Consistent marginals for the spin-½ Heisenberg ladder with second-neighbour leg bonds

Each cell n ∈ ℤ has spins aₙ and bₙ of length ½ (ħ = 1), and

H = Σₙ [aₙ·aₙ₊₁ + bₙ·bₙ₊₁ + 0.5 aₙ·bₙ + 1.5 (aₙ·aₙ₊₂ + bₙ·bₙ₊₂)].

Bound the ground-state energy per cell, e, by requiring a cluster's density matrix to look translation invariant.

Gaps and percentages come from the printed, rounded numbers.

On the consecutive sites a₁, b₁, a₂, b₂, a₃, b₃ (written a₁…b₃), sharing each term equally among its copies gives

K = (1/2) (a₁·a₂ + a₂·a₃ + b₁·b₂ + b₂·b₃) + (1/6) (a₁·b₁ + a₂·b₂ + a₃·b₃) + (3/2) (a₁·a₃ + b₁·b₃),

whose translates add up to H. The sectors of K begin at −2.383 for total spin 0 (5 multiplets), −2.216 for 1 (9), −13/24 ≈ −0.542 for 2 (5) and 1.375 for 3 (1). So e ≥ −2.383 (bounds are verified and rounded outwards). Averaged over translations, the true state has the same reduced density matrix (marginal) on a₁…b₂ and a₂…b₃, and minimizing ⟨K⟩ under that condition raises the bound to −2.268. To see what matters, each row below requires one more operator to have the same mean on all its copies in the cluster. Each was picked for its gain and simplicity, from up to 13 tried at that step.

operator | copies' means in the previous optimal density matrix | e ≥ | part of the full gain so far
aₙ·bₙ | −0.05, −0.75, −0.05 | −2.268 | 100%

The multipliers of these conditions add terms that cancel between translates. Rounded, they give the certificate

K′ = 0.5 a₁·a₂ + 0.5 a₂·a₃ + 0.5 b₁·b₂ + 0.5 b₂·b₃ + 0.25 a₁·b₁ + 0.25 a₃·b₃ + 1.5 a₁·a₃ + 1.5 b₁·b₃.

The sectors of K′ begin at −2.2683 for total spin 0, −2.267 for 1, −0.625 for 2 and 1.375 for 3. The lowest is a root of 512λ³ + 832λ² − 968λ − 501. So e ≥ −2.269. The last row's −2.268 uses the multipliers before rounding, in a separate certificate.

Matrix-product states of bond dimension χ give e ≤ −1.019 (χ = 2), −1.196 (χ = 4), −1.326 (χ = 8), −1.389 (χ = 16) and −1.408 (χ = 32). The best product state found has −0.917, so the correlation energy is about 0.491. The table's three lower bounds impose no condition, equal means for the terms of H, and equal marginals. The gap from the third to −1.408 is given relative to the correlation energy.

best cluster tried of each length | states | no condition | terms of H | marginals | gap | time
a₁…b₃ | 64 | −2.383 | −2.268 | −2.268 | 175% | 0.06 s
a₁…a₄ | 128 | −2.289 | −2.268 | −2.267 | 175% | 0.07 s
a₁…b₄ | 256 | −2.309 | −2.268 | −2.267 | 175% | 0.1 s
a₁…a₅ | 512 | −2.061 | −1.916 | −1.911 | 102% | 0.2 s
a₁…b₅ | 1024 | −1.878 | −1.597 | −1.575 | 34% | 0.4 s
a₁…a₆ | 2048 | −1.790 | −1.589 | −1.569 | 33% | 4 s

Hence −1.569 ≤ e ≤ −1.408. The lower bound comes from the marginals on a₁…a₆, by a separate certificate that is not printed. On a₁…a₆, operators outside H close 11% of the gap left at −1.589.

uncertified mean | optimum on 6 spins | on 11 | trial state
aₙ·aₙ₊₁ | −0.001 | −0.037 | −0.043
bₙ·bₙ₊₁ | −0.001 | −0.039 | −0.043
aₙ·bₙ | −0.074 | −0.144 | −0.218
aₙ·aₙ₊₂ | −0.743 | −0.474 | −0.404
bₙ·bₙ₊₂ | −0.743 | −0.474 | −0.404

The optimum has entropy 1.98 bits on a₁…b₃ but 3.96 on a₁…b₂, a drop that no translation-invariant state can have. On a₁…a₆ the drop is 0.48 bits.

With coefficient g on O = aₙ·aₙ₊₂ + bₙ·bₙ₊₂, equal marginals within a₁…a₅ and freshly optimized trial states with χ ≤ 16 give:

g | e ≥ | e ≤ | product state | gap | ⟨O⟩ at the optimum | in the trial state
0.375 | −0.8626 | −0.8568 | −0.4792 | 1.5% | 0.283 | 0.212
0.75 | −1.022 | −0.880 | −0.583 | 48% | −1.079 | −0.393
1.5 | −1.911 | −1.389 | −0.917 | 111% | −1.223 | −0.803
2.25 | −2.836 | −2.006 | −1.278 | 114% | −1.239 | −0.835
3 | −3.767 | −2.638 | −1.646 | 114% | −1.244 | −0.845